CH⁶⁺ at a bond length of 1: a lower bound from the local energy, built term by term

An electron moves around two fixed nuclei on the z axis: A, of charge 6, at z = −0.5, and B, of charge 1, at z = 0.5. Its distances are a from A and b from B. E is the ground-state energy. In atomic units, without the constant Coulomb energy between A and B,
  H = −∇²/2 + V, with V = −6/a − 1/b.
A large variational calculation gives E ≈ −19.0019 (computed), and the continuum starts at 0. The task is to prove a lower bound without a basis set.

Use the prolate spheroidal coordinates λ = a + b and μ = a − b, and let p = λ² − μ², so that λ ≥ 1, −1 ≤ μ ≤ 1 and V = 10μ/p − 14λ/p. The lowest state is unique and has no nodes, so it is a function of λ and μ. With Δ = ∇²,
  |∇λ|² = 4(λ² − 1)/p, |∇μ|² = 4(1 − μ²)/p, ∇λ·∇μ = 0, Δλ = 8λ/p, Δμ = −8μ/p.

The local energy of φ = exp(−S) is
  W = Hφ/φ = V + ΔS/2 − |∇S|²/2.
For any state ψ of this form, integration by parts gives ⟨ψ|H − W|ψ⟩ = ∫|∇ψ − ψ∇φ/φ|²/2 ≥ 0, so E ≥ inf W (Barta's inequality). Here S must be finite inside the region. It may have cusps, but no kink across a surface, which would add a delta function to W. W is concave in the coefficients of S, so optimizing them is a convex problem with one constraint for each configuration, and only a few constraints are active. Adding a multiple of f to S changes W at the rate Δf/2 − ∇S·∇f. It can raise the best bound by at most its coefficient times the sum of these rates, weighted by the active constraints' Lagrange multipliers. Limits are for ε → 0⁺. Where W diverges, the constraint is that its leading coefficient is not negative, and the rates are those of that coefficient. The rates use the printed coefficients. Multipliers and optimized values are only computed. The multipliers add up to 1, apart from those where W diverges, and negligible ones are left out. “Proved” means that W ≥ the bound, with its denominators cleared, was verified rigorously for all configurations by Bernstein subdivision. Proved bounds are rounded down, and the gaps and their percentages come from the bounds and E as printed.

Start with S = αλ + βμ, for which
  W = −2α²(λ² − 1)/p − 2β²(1 − μ²)/p + 2(2α − 7)λ/p + 2(5 − 2β)μ/p.
With β = 2.5 and α = 3.5, E ≥ −24.5 is proved, which leaves a gap of 5.5 to the computed E.
At the optimum, the active constraints are:
  (1) λ = 1.5, μ = 1 (on the axis, 0.25 from B): W = −2α² + 4.8α − 3.2β − 8.8, multiplier 1
  (2) λ = 1, μ = ε − 1 (at A): εW → 2α + 2β − 12, multiplier 3.1
  (3) λ = 1 + ε, μ = 1 (at B): εW → 2α − 2β − 2, multiplier 1.5
Constraint (1) lies on μ = 1, where
  W = −2α² + 2(5 − 2β)/(λ² − 1) + 2(2α − 7)λ/(λ² − 1).

Each new term comes from a scan of simple ones, with constants sized from the variational wave function. Every candidate in turn is added, with all the coefficients roughly optimized, and one is picked by how much of the gap it closes, with a penalty for a long Δf. The other candidates shown are sampled afterwards, favouring those that gain, but leaving out any that beat it or nearly tie. Pairs of the candidates shown are tried too, though some may be skipped. A pair is kept only if it looks clearly better than those tried that include the term picked and have no tiny coefficient. The search also tries dropping a term that it added earlier, or changing any constant in it. These tries are reported only when they are adopted.

Round 1. About 40 candidates are tried for a term γf, including these:
  f = 1/(1.5 + μ), Δf = (8μ/(1.5 + μ)² + 8(1 − μ²)/(1.5 + μ)³)/p.
  f = ln(3 + λ), Δf = (8λ/(3 + λ) − 4(λ² − 1)/(3 + λ)²)/p.
  f = ln(1 + λ), Δf = 4/(λ² − μ²).
  f = ln(1.5 − μ), Δf = (8μ/(1.5 − μ) − 4(1 − μ²)/(1.5 − μ)²)/p.
  f = μ⁴/λ², Δf = 24(2μ²/λ² − μ⁴/λ⁴ − 3μ⁴/λ²)/p.
With all the coefficients optimized again:
  f | rates at (1), (2), (3) | weighted sum | best γ | bound
  1/(1.5 + μ) | 0.51, −8, 0.32 | −24 | −0.25 | −20.89
  ln(3 + λ) | −2.14, 0.5, 0.5 | 0.16 | no gain (meaning under about 1% of what is left to gain)
  ln(1 + λ) | −4, 1, 1 | 0.6 | no gain
  ln(1.5 − μ) | 6.4, −0.8, 4 | 9.9 | 0.61 | −19.08
  μ⁴/λ² | 2.1, −12, −12 | −53 | −0.19 | −20.59
Keep ln(1.5 − μ), so that S = αλ + βμ + γ ln(1.5 − μ).
With γ = 0.61, β = 3.235 and α = 3.02, E ≥ −19.082 is proved, which leaves a gap of 0.080.
At the optimum, the active constraints are:
  (1) λ = 1.179, μ = −0.85 (0.16 from A): multiplier 0.99
  (2) λ = 1.2, μ = 1 (on the axis, 0.10 from B): W = −2α² + 120α/11 − 100β/11 + 200γ/11 − 170/11, multiplier 0.01

Round 2. About 40 candidates are tried for a term δf, including these:
  f = ln(5 + λ − μ), Δf = (8(λ + μ)/(5 + λ − μ) + 4(μ² − λ²)/(5 + λ − μ)²)/p.
  f = ln(2 + λ − μ), Δf = (8(λ + μ)/(2 + λ − μ) + 4(μ² − λ²)/(2 + λ − μ)²)/p.
  f = ln(0.2 + μ²), Δf = (8(1 − 3μ²)/(0.2 + μ²) + 16(μ⁴ − μ²)/(0.2 + μ²)²)/p.
  f = ln(λ), Δf = 4(1/λ² + 1)/p.
  f = 1/(1.5 + μ).
With all the coefficients optimized again:
  f | rates at (1), (2) | weighted sum | best δ | bound
  ln(5 + λ − μ) | −0.060, 1.4 | −0.045 | −0.46 | −19.066
  ln(2 + λ − μ) | −0.16, 3.2 | −0.13 | −0.26 | −19.060
  ln(0.2 + μ²) | −1.3, −15 | −1.4 | −0.026 | −19.045
  ln(λ) | −0.84, −2.4 | −0.86 | −0.038 | −19.050
  1/(1.5 + μ) | 5.7, 1.5 | 5.7 | 0.0046 | −19.059
Keep ln(0.2 + μ²), so that S = αλ + βμ + γ ln(1.5 − μ) + δ ln(0.2 + μ²).
With δ = −0.026, γ = 0.56, β = 3.169 and α = 3.02, E ≥ −19.047 is proved, which leaves a gap of 0.045.
At the optimum, the active constraints are:
  (1) λ = 1.179, μ = −0.88 (0.15 from A): multiplier 0.848
  (2) λ = 1.18, μ = −0.3 (0.44 from A): multiplier 0.15
  (3) λ = 1.2, μ = 1 (on the axis, 0.10 from B): multiplier 0.002

Round 3. Try other constants in the term ln(1.5 − μ), written as ln(1 + k − μ):
  k = 0.1: −19.037
  k = 0.2: −19.038
  k = 1: −19.055
  k = 3: −19.073
Keep k = 0.1, so that S = αλ + βμ + γ ln(1.1 − μ) + δ ln(0.2 + μ²).
With δ = −0.005, γ = 0.25, β = 3.099 and α = 3.02, E ≥ −19.039 is proved, which leaves a gap of 0.037.
At the optimum, the active constraints are:
  (1) λ = 1.179, μ = −0.88 (0.15 from A): multiplier 0.847
  (2) λ = 1.18, μ = −0.3 (0.44 from A): multiplier 0.15
  (3) λ = 1.2, μ = 0.8 (0.20 from B): multiplier 0.003

Round 4. About 35 candidates are tried for a term ηf, including these:
  f = 1/(1.5 + μ).
  f = ln(1 + λ).
  f = 1/(1.2 + μ), Δf = (8μ/(1.2 + μ)² + 8(1 − μ²)/(1.2 + μ)³)/p.
  f = 1/λ², Δf = 8(1/λ² − 3/λ⁴)/p.
With all the coefficients optimized again:
  f | rates at (1), (2), (3) | weighted sum | best η | bound
  1/(1.5 + μ) | 2.6, 6.7, 1.7 | 3.2 | 0.00017 | −19.037
  ln(1 + λ) | −0.26, −0.13, −0.52 | −0.24 | −0.14 | −19.004
  1/(1.2 + μ) | 32, 13, 2.2 | 29 | no gain
  1/λ² | 3.9, 1.9, 3.9 | 3.6 | 0.0075 | −19.013
Keep ln(1 + λ), so that S = αλ + βμ + γ ln(1.1 − μ) + δ ln(0.2 + μ²) + η ln(1 + λ).
With η = −0.1367, δ = −0.0046, γ = 0.248, β = 3.09648 and α = 3.0825, E ≥ −19.00384 is proved, which leaves a gap of 0.0019.

In all, S = 3.0825λ + 3.09648μ + 0.248 ln(1.1 − μ) − 0.0046 ln(0.2 + μ²) − 0.1367 ln(1 + λ)
gives E ≥ −19.00384. The gap is 0.035% of the first one, and 0.010% of the binding energy. Optimized, all the terms give −19.00381, and leaving out one that was added earlier would give:
  without ln(1.1 − μ): −20.22
  without ln(0.2 + μ²): −19.0110